Testing a trial state with one node for a three-term power-law potential in three dimensions

(a) A particle in three dimensions has H = −∇² + V with V = 4r⁴ + r²/2 + 6/r² (ħ²/2m = 1). E₀ < E₁ < … are its levels among radial states. Here ∇²ψ = ψ″ + 2ψ′/r, with weight r². The state ψ = (r² − 3/2)φ with φ = r³ e^(−2r²) has as many nodes as the eigenfunction of E₁, and mean energy C. Prove or refute the claim E₁ ≤ C.
(b) As in (a), with V = 4r⁴ + 4r² + 6/r², ψ = (r² − 4/3)φ and φ = r² e^(−2r²).

Bounds are rounded outwards (lower ones down, upper ones up), and C is rounded towards E₁. Gaps and percentages come from the rounded numbers as printed.

(a) The variational principle covers the trial state only if it is orthogonal to the exact lowest state. Here ψ′/φ = −4r³ + 11r − 9/(2r). Averaging over the normalized φ², ⟨rⁿ⁺²⟩/⟨rⁿ⟩ = (n + 9)/8, so ⟨1/r²⟩ = 8/7, ⟨r²⟩ = 9/8, ⟨r⁴⟩ = 99/64, ⟨r⁶⟩ = 1287/512 and ⟨r⁸⟩ = 19305/4096. Then
  norm = ⟨r⁴ − 3r² + 9/4⟩ = 99/64 − 27/8 + 9/4 = 27/64
  kinetic = ⟨16r⁶ − 88r⁴ + 157r² − 99 + 81/(4r²)⟩ = 1287/32 − 1089/8 + 1413/8 − 99 + 162/7 = 1089/224
  potential = ⟨4r⁸ − 23r⁶/2 + 15r⁴/2 + 57r²/8 − 18 + 27/(2r²)⟩ = 19305/1024 − 29601/1024 + 1485/128 + 513/64 − 18 + 108/7 = 783/112
so C = (1089/224 + 783/112)/(27/64) = 590/21 < 28.10.

The isotonic potential V₀ = 49r²/4 + 6/r² has levels eₙ = (7/2)(4n + 7). Since
  V − V₀ + 26/3 = 4r⁴ − 47r²/4 + 26/3 = 4(r² − 47/32)² + 29/768 ≥ 0
min–max gives E₁ ≥ 77/2 − 26/3 = 179/6. That exceeds C, so the claim is false.

A second Ritz value is always an upper bound. Take φ = r^(5/2) e^(−2r²) and the orthogonal χ = (r² − 1)φ. Matrix elements are taken as (g, Hh) = ∫(g′h′ + Vgh). Averaging over the normalized φ², ⟨rⁿ⁺²⟩/⟨rⁿ⟩ = (n + 8)/8, so ⟨1/r²⟩ = 4/3, ⟨r²⟩ = 1, ⟨r⁴⟩ = 5/4, ⟨r⁶⟩ = 15/8 and ⟨r⁸⟩ = 105/32. Then
  (φ, Hφ) = ⟨4r⁴ + 33r²/2 − 20 + 49/(4r²)⟩ = 5 + 33/2 − 20 + 49/3 = 107/6
  (φ, Hχ) = ⟨4r⁶ + 25r⁴/2 − 89r²/2 + 149/4 − 49/(4r²)⟩ = 15/2 + 125/8 − 89/2 + 149/4 − 49/3 = −11/24
  (χ, Hχ) = ⟨4r⁸ + 17r⁶/2 − 65r⁴ + 395r²/4 − 109/2 + 49/(4r²)⟩ = 105/8 + 255/16 − 325/4 + 395/4 − 109/2 + 49/3 = 403/48
  ‖χ‖² = ⟨r⁴ − 2r² + 1⟩ = 5/4 − 2 + 1 = 1/4
The Ritz values solve (E − 107/6)(E − 403/12) = 121/144, so E₀ ≤ 617/24 − √((63/8)² + 121/144) < 17.79 and E₁ ≤ 617/24 + √((63/8)² + 121/144) < 33.64.

So 29.83 ≤ E₁ ≤ 33.64, a gap of 24% of the spacing E₁ − E₀ (15.7). Numerically (uncertified) E₁ ≈ 33.456. On the same scale the lower bound misses it by 23%, and the upper by 1.2%.

(b) Here ψ′/φ = −4r³ + 28r/3 − 8/(3r). Averaging over the normalized φ², ⟨rⁿ⁺²⟩/⟨rⁿ⟩ = (n + 7)/8, so ⟨1/r²⟩ = 8/5, ⟨r²⟩ = 7/8, ⟨r⁴⟩ = 63/64, ⟨r⁶⟩ = 693/512 and ⟨r⁸⟩ = 9009/4096. Then
  norm = ⟨r⁴ − 8r²/3 + 16/9⟩ = 63/64 − 7/3 + 16/9 = 247/576
  kinetic = ⟨16r⁶ − 224r⁴/3 + 976r²/9 − 448/9 + 64/(9r²)⟩ = 693/32 − 147/2 + 854/9 − 448/9 + 512/45 = 6689/1440
  potential = ⟨4r⁸ − 20r⁶/3 − 32r⁴/9 + 118r²/9 − 16 + 32/(3r²)⟩ = 9009/1024 − 1155/128 − 7/2 + 413/36 − 16 + 256/15 = 406117/46080
so C = (6689/1440 + 406117/46080)/(247/576) = 9541/304 < 31.39.

The isotonic potential V₀ = 16r² + 6/r² has levels eₙ = 4(4n + 7). Since
  V − V₀ + 9 = 4r⁴ − 12r² + 9 = 4(r² − 3/2)² ≥ 0
min–max gives E₁ ≥ 44 − 9 = 35. That exceeds C, so the claim is false.

Take φ = r² e^(−2r²) and the orthogonal χ = (r² − 7/8)φ. Averaging over the normalized φ², ⟨rⁿ⁺²⟩/⟨rⁿ⟩ = (n + 7)/8, so ⟨1/r²⟩ = 8/5, ⟨r²⟩ = 7/8, ⟨r⁴⟩ = 63/64, ⟨r⁶⟩ = 693/512 and ⟨r⁸⟩ = 9009/4096. Then
  (φ, Hφ) = ⟨4r⁴ + 20r² − 16 + 10/r²⟩ = 63/16 + 35/2 − 16 + 16 = 343/16
  (φ, Hχ) = ⟨4r⁶ + 33r⁴/2 − 83r²/2 + 28 − 35/(4r²)⟩ = 693/128 + 2079/128 − 581/16 + 28 − 14 = −21/32
  (χ, Hχ) = ⟨4r⁸ + 13r⁶ − 1023r⁴/16 + 1269r²/16 − 147/4 + 245/(32r²)⟩ = 9009/1024 + 9009/512 − 64449/1024 + 8883/128 − 147/4 + 49/4 = 4277/512
  ‖χ‖² = ⟨r⁴ − 7r²/4 + 49/64⟩ = 63/64 − 49/32 + 49/64 = 7/32
The Ritz values solve (E − 343/16)(E − 611/16) = 63/32, so E₀ ≤ 477/16 − √((67/8)² + 63/32) = 477/16 − √4615/8 < 21.33 and E₁ ≤ 477/16 + √((67/8)² + 63/32) = 477/16 + √4615/8 < 38.31.

So 35.00 ≤ E₁ ≤ 38.31, a gap of 20% of the spacing E₁ − E₀ (16.8). Numerically (uncertified) E₁ ≈ 38.071. On the same scale the lower bound misses it by 18%, and the upper by 1.4%.